A lower bound worked in full for HSiOH⁺ with its H1–O–Si–H2 dihedral at 150°, (3e, 3o)

The model geometry is planar Cs, with these bond lengths in Å: Si–O 1.59; O–H1 0.97; Si–H2 1.51. Angles: H1–O–Si 137°, H2–Si–O 111°. Dihedral: H1–O–Si–H2 180°. From there the two halves turn rigidly about Si–O, until the dihedral H1–O–Si–H2 is 150°. H is the Coulomb Hamiltonian of 3 electrons in the 3 natural orbitals of a doublet CASSCF/def2-SVP solution, with 10 inner orbitals kept full.

Orbitals (main atomic weights; outer means beyond the valence shells):
1: on O; O 2p 73%, Si 3p 12%
2: on Si; Si 3p 51%, Si 3s 31%
3: partly outer

With E_pq = Σ_σ a†_pσ a_qσ, and leaving out the constant energy of the nuclei and inner orbitals, H = Σ h_pq E_pq + ½ Σ (pq|rs)(E_pq E_rs − δ_qr E_ps). The integrals below, rounded to whole millihartrees (mEh), define this finite model, whose lower bounds say nothing about the continuum. Those not related to them by permutation symmetry are zero.
h₁₁ = −1993, h₂₂ = −1244, h₃₃ = −901, h₁₂ = −67, h₁₃ = −169, h₂₃ = −122
(11|11) = 736, (22|22) = 435, (33|33) = 633, (11|22) = 305, (11|33) = 659, (22|33) = 328
(12|12) = 27, (13|13) = 171, (23|23) = 31
(11|12) = 83, (11|13) = 179, (11|23) = 89, (12|13) = 54, (12|22) = −23, (12|23) = 16, (12|33) = 60, (13|22) = −5, (13|23) = 35, (13|33) = 146, (22|23) = −17, (23|33) = 79

Enclose its lowest doublet energy E by a trial state and a certificate short enough to check.

Energy bounds are rounded outwards (lower ones down, upper ones up), and floors on eigenvalues and the certificate's constant are rounded down. Gaps come from the printed energies.

The determinant Φ with occupations |210⟩ has E₀ = 2h₁₁ + h₂₂ + (11|11) + 2(11|22) − (12|12) = −3911. These orthogonal functions have its spin:
E₃₁²Φ/2, with coupling to Φ (13|13) = 171, lies −2h₁₁ + 2h₃₃ − (11|11) + (33|33) − 2(11|22) + 2(22|33) + (12|12) − (23|23) = 2123 above it
E₂₁E₃₁Φ, with coupling to Φ (12|13) = 54, lies −2h₁₁ + h₂₂ + h₃₃ − (11|11) + (22|22) − 2(11|22) + 2(22|33) + (12|12) − (23|23) = 1582 above it
E₃₁E₃₂Φ, with coupling to Φ (13|23) = 35
On Φ and these, H − E₀ has the lower triangle [0; 171, 2123; 54, −60, 1582; 35, −18, −16, 1896]. The coefficients 1, −0.08, −0.04, −0.02 give E ≤ −3911 − 16.6704/1.0084 ≤ −3927.53. Full CI, which is numerically exact, gives E ≤ −3927.872, so the correlation energy E₀ − E is 16.872 mEh.

On 3 electrons, H is a sum over pairs of K = (h + h′)/2 + v, where h and h′ act on the pair's two electrons and v is their repulsion. A doublet has on average 1.5 singlet and 1.5 triplet pairs. Each costs at least K's lowest eigenvalue for its spin (the D condition). The normalized pair 11 has 2×(−1993)/2 + 736 = −1257.0, and 12 has (−1993 − 1244)/2 + 305 ± 27. Here are K's blocks, as rounded lower triangles, each with a floor on its eigenvalues that was proved by exact elimination.
Singlet 11, 12, 13, 22, 23, 33: [−1257.0; 70.0, −1286.5; 133.6, 82.0, −617.0; 27.0, −79.9, 22.6, −809.0; 76.4, −73.5, 61.5, −110.3, −713.5; 171.0, 49.5, 87.0, 31.0, 25.5, −268.0] ≥ −1380.2
Triplet 12, 13, 23: [−1340.5; −26.0, −959.0; 105.5, −8.5, −775.5] ≥ −1361.0
So E ≥ −1.5×1380.2 − 1.5×1361.0 = −4111.8, a gap of 1090% of the correlation energy.

Holes give the Q condition. The full shell has the Fock elements F₁₁ = −1993 + 736 + 2×305 − 27 + 2×659 − 171 = 473, F₂₂ = −1244 + 435 + 2×305 − 27 + 2×328 − 31 = 399, F₃₃ = −901 + 633 + 2×659 − 171 + 2×328 − 31 = 1504, F₁₂ = 78, F₁₃ = 130 and F₂₃ = 64, and the energy tr(h + F) = −1762. Its 3 holes have −F for h and the same repulsion, and form 1.5 singlet and 1.5 triplet pairs.
Singlet 11, 12, 13, 22, 23, 33: [263.0; 62.2, −104.0; 161.2, 111.0, −158.5; 27.0, −87.7, 22.6, 36.0; 76.4, −54.0, 56.0, −69.3, −592.5; 171.0, 49.5, 114.6, 31.0, 66.5, −871.0] ≥ −918.6
Triplet 12, 13, 23: [−158.0; 3.0, −500.5; 86.0, −14.0, −654.5] ≥ −670.2
So E ≥ −1762 − 1.5×918.6 − 1.5×670.2 = −4145.2, a gap of 1288%.

Subtracting squares first does better. Let γ_pq = ⟨E_pq⟩ and Γ_pq,rs = Σ_στ ⟨a†_pσ a†_qτ a_sτ a_rσ⟩ = Γ_qp,sr = Γ_rs,pq in a real state, so that ⟨H⟩ = Σ h_pq γ_pq + ½ Σ (pr|qs) Γ_pq,rs. ‖B‖² is ⟨B†B⟩ summed over any spin components, P†_pq = a†_p↑a†_q↓ + a†_q↑a†_p↓ (one term if p = q), and σ_pq = a†_p σ a_q with Pauli's matrices.
s₁ = ‖P†₁₁ + 0.28P†₁₂ + 0.09P†₃₃ + 0.05P†₂₃‖² = 1.1699 − 1.0784γ₁₁ − 0.0809γ₂₂ − 0.0106γ₃₃ − 0.56γ₁₂ − 0.028γ₁₃ − 0.009γ₂₃ + 0.5Γ₁₁,₁₁ + 0.0784Γ₁₂,₁₂ + 0.0784Γ₁₂,₂₁ + 0.0025Γ₂₃,₂₃ + 0.0025Γ₂₃,₃₂ + 0.00405Γ₃₃,₃₃ + 0.56Γ₁₁,₁₂ + 0.1Γ₁₁,₂₃ + 0.09Γ₁₁,₃₃ + 0.028Γ₁₂,₂₃ + 0.028Γ₁₂,₃₂ + 0.0504Γ₁₂,₃₃ + 0.009Γ₂₃,₃₃
s₂ = ‖P†₁₃ + 0.83P†₁₂ + 0.04P†₂₃‖² = 3.381 − 1.6889γ₁₁ − 0.6905γ₂₂ − 1.0016γ₃₃ − 0.08γ₁₂ − 0.0664γ₁₃ − 1.66γ₂₃ + 0.6889Γ₁₂,₁₂ + 0.6889Γ₁₂,₂₁ + Γ₁₃,₁₃ + Γ₁₃,₃₁ + 0.0016Γ₂₃,₂₃ + 0.0016Γ₂₃,₃₂ + 1.66Γ₁₂,₁₃ + 0.0664Γ₁₂,₂₃ + 1.66Γ₁₂,₃₁ + 0.0664Γ₁₂,₃₂ + 0.08Γ₁₃,₂₃ + 0.08Γ₁₃,₃₂
s₃ = ‖P†₁₁ + 0.3P†₁₃ + 0.09P†₃₃ + 0.03P†₂₃‖² = 1.1899 − 1.09γ₁₁ − 0.0009γ₂₂ − 0.099γ₃₃ − 0.018γ₁₂ − 0.654γ₁₃ − 0.0054γ₂₃ + 0.5Γ₁₁,₁₁ + 0.09Γ₁₃,₁₃ + 0.09Γ₁₃,₃₁ + 0.0009Γ₂₃,₂₃ + 0.0009Γ₂₃,₃₂ + 0.00405Γ₃₃,₃₃ + 0.6Γ₁₁,₁₃ + 0.06Γ₁₁,₂₃ + 0.09Γ₁₁,₃₃ + 0.018Γ₁₃,₂₃ + 0.018Γ₁₃,₃₂ + 0.054Γ₁₃,₃₃ + 0.0054Γ₂₃,₃₃
s₄ = ‖σ₁₁ + 0.3σ₁₂‖² = 3γ₁₁ + 0.27γ₂₂ + 1.8γ₁₂ − 3Γ₁₁,₁₁ − 0.18Γ₁₂,₁₂ − 0.09Γ₁₂,₂₁ − 1.8Γ₁₁,₁₂
s₅ = ‖P†₂₂ + 0.86P†₁₁ + 0.07P†₃₃‖² = 1.7445 − 0.7396γ₁₁ − γ₂₂ − 0.0049γ₃₃ + 0.3698Γ₁₁,₁₁ + 0.5Γ₂₂,₂₂ + 0.00245Γ₃₃,₃₃ + 0.86Γ₁₁,₂₂ + 0.0602Γ₁₁,₃₃ + 0.07Γ₂₂,₃₃

In ⟨H⟩ − 658.9s₁ − 58.9s₂ − 610s₃ − 89.8s₄ − 27.2s₅, these coefficients change:
constant: −1.1699×658.9 − 3.381×58.9 − 1.1899×610 − 1.7445×27.2 ≥ −1743.28
γ₁₁: −1993 + 1.0784×658.9 + 1.6889×58.9 + 1.09×610 − 3×89.8 + 0.7396×27.2 ≈ −767.35
γ₂₂: −1244 + 0.0809×658.9 + 0.6905×58.9 + 0.0009×610 − 0.27×89.8 + 27.2 ≈ −1146.52
γ₃₃: −901 + 0.0106×658.9 + 1.0016×58.9 + 0.099×610 + 0.0049×27.2 ≈ −774.5
γ₁₂: −134 + 0.56×658.9 + 0.08×58.9 + 0.018×610 − 1.8×89.8 ≈ 89.04
γ₁₃: −338 + 0.028×658.9 + 0.0664×58.9 + 0.654×610 ≈ 83.3
γ₂₃: −244 + 0.009×658.9 + 1.66×58.9 + 0.0054×610 ≈ −137
Γ₁₁,₁₁: 368 − 0.5×658.9 − 0.5×610 + 3×89.8 − 0.3698×27.2 ≈ −7.11
Γ₁₂,₁₂: 305 − 0.0784×658.9 − 0.6889×58.9 + 0.18×89.8 ≈ 228.93
Γ₁₂,₂₁: 27 − 0.0784×658.9 − 0.6889×58.9 + 0.09×89.8 ≈ −57.15
Γ₁₃,₁₃: 659 − 58.9 − 0.09×610 = 545.2
Γ₁₃,₃₁: 171 − 58.9 − 0.09×610 = 57.2
Γ₂₂,₂₂: 217.5 − 0.5×27.2 = 203.9
Γ₂₃,₂₃: 328 − 0.0025×658.9 − 0.0016×58.9 − 0.0009×610 ≈ 325.71
Γ₂₃,₃₂: 31 − 0.0025×658.9 − 0.0016×58.9 − 0.0009×610 ≈ 28.71
Γ₃₃,₃₃: 316.5 − 0.00405×658.9 − 0.00405×610 − 0.00245×27.2 ≈ 311.29
Γ₁₁,₁₂: 166 − 0.56×658.9 + 1.8×89.8 ≈ −41.34
Γ₁₁,₁₃: 358 − 0.6×610 = −8
Γ₁₁,₂₂: 27 − 0.86×27.2 ≈ 3.61
Γ₁₁,₂₃: 108 − 0.1×658.9 − 0.06×610 = 5.51
Γ₁₁,₃₃: 171 − 0.09×658.9 − 0.09×610 − 0.0602×27.2 ≈ 55.16
Γ₁₂,₁₃: 178 − 1.66×58.9 ≈ 80.23
Γ₁₂,₂₃: 32 − 0.028×658.9 − 0.0664×58.9 ≈ 9.64
Γ₁₂,₃₁: 108 − 1.66×58.9 ≈ 10.23
Γ₁₂,₃₂: −10 − 0.028×658.9 − 0.0664×58.9 ≈ −32.36
Γ₁₂,₃₃: 70 − 0.0504×658.9 ≈ 36.79
Γ₁₃,₂₃: 120 − 0.08×58.9 − 0.018×610 ≈ 104.31
Γ₁₃,₃₂: 70 − 0.08×58.9 − 0.018×610 ≈ 54.31
Γ₁₃,₃₃: 292 − 0.054×610 = 259.06
Γ₂₂,₃₃: 31 − 0.07×27.2 ≈ 29.1
Γ₂₃,₃₃: 158 − 0.009×658.9 − 0.0054×610 ≈ 148.78
Sharing each, unrounded, among its equal moments gives new integrals, and a new K.
Singlet 11, 12, 13, 22, 23, 33: [−781.57; 2.24, −785.16; 23.79, 10.98, −168.52; 3.61, −1.05, 22.63, −738.72; 3.90, 9.46, 101.57, −72.48, −606.09; 55.16, 26.02, 212.63, 29.10, 56.76, −151.91] ≥ −786.61
Triplet 12, 13, 23: [−670.85; 0.75, −282.92; 0.17, 47.26, −663.51] ≥ −670.86
So E ≥ −1743.28 − 1.5×786.61 − 1.5×670.86 ≥ −3929.49, a gap of 9.6%, and with the short trial state −3929.49 ≤ E ≤ −3927.53.

What each square buys, with the weights optimized afresh each time:
square | E ≥ with those up to it | E ≥ with all but it
s₁ | −4050.8 | −4043.2
s₂ | −4010.4 | −3954.4
s₃ | −3961.0 | −4010.1
s₄ | −3938.3 | −3961.0
s₅ | −3929.4 | −3938.3

A semidefinite program over all squares of aa, a†a† and a†a (DQG) certifies −3927.908 (a gap of 0.21%, in 0.01 s). Adding T1 and T2′, the sums of two squares of cubic operators whose three-electron terms cancel, gives −3927.873 (exact but for rounding).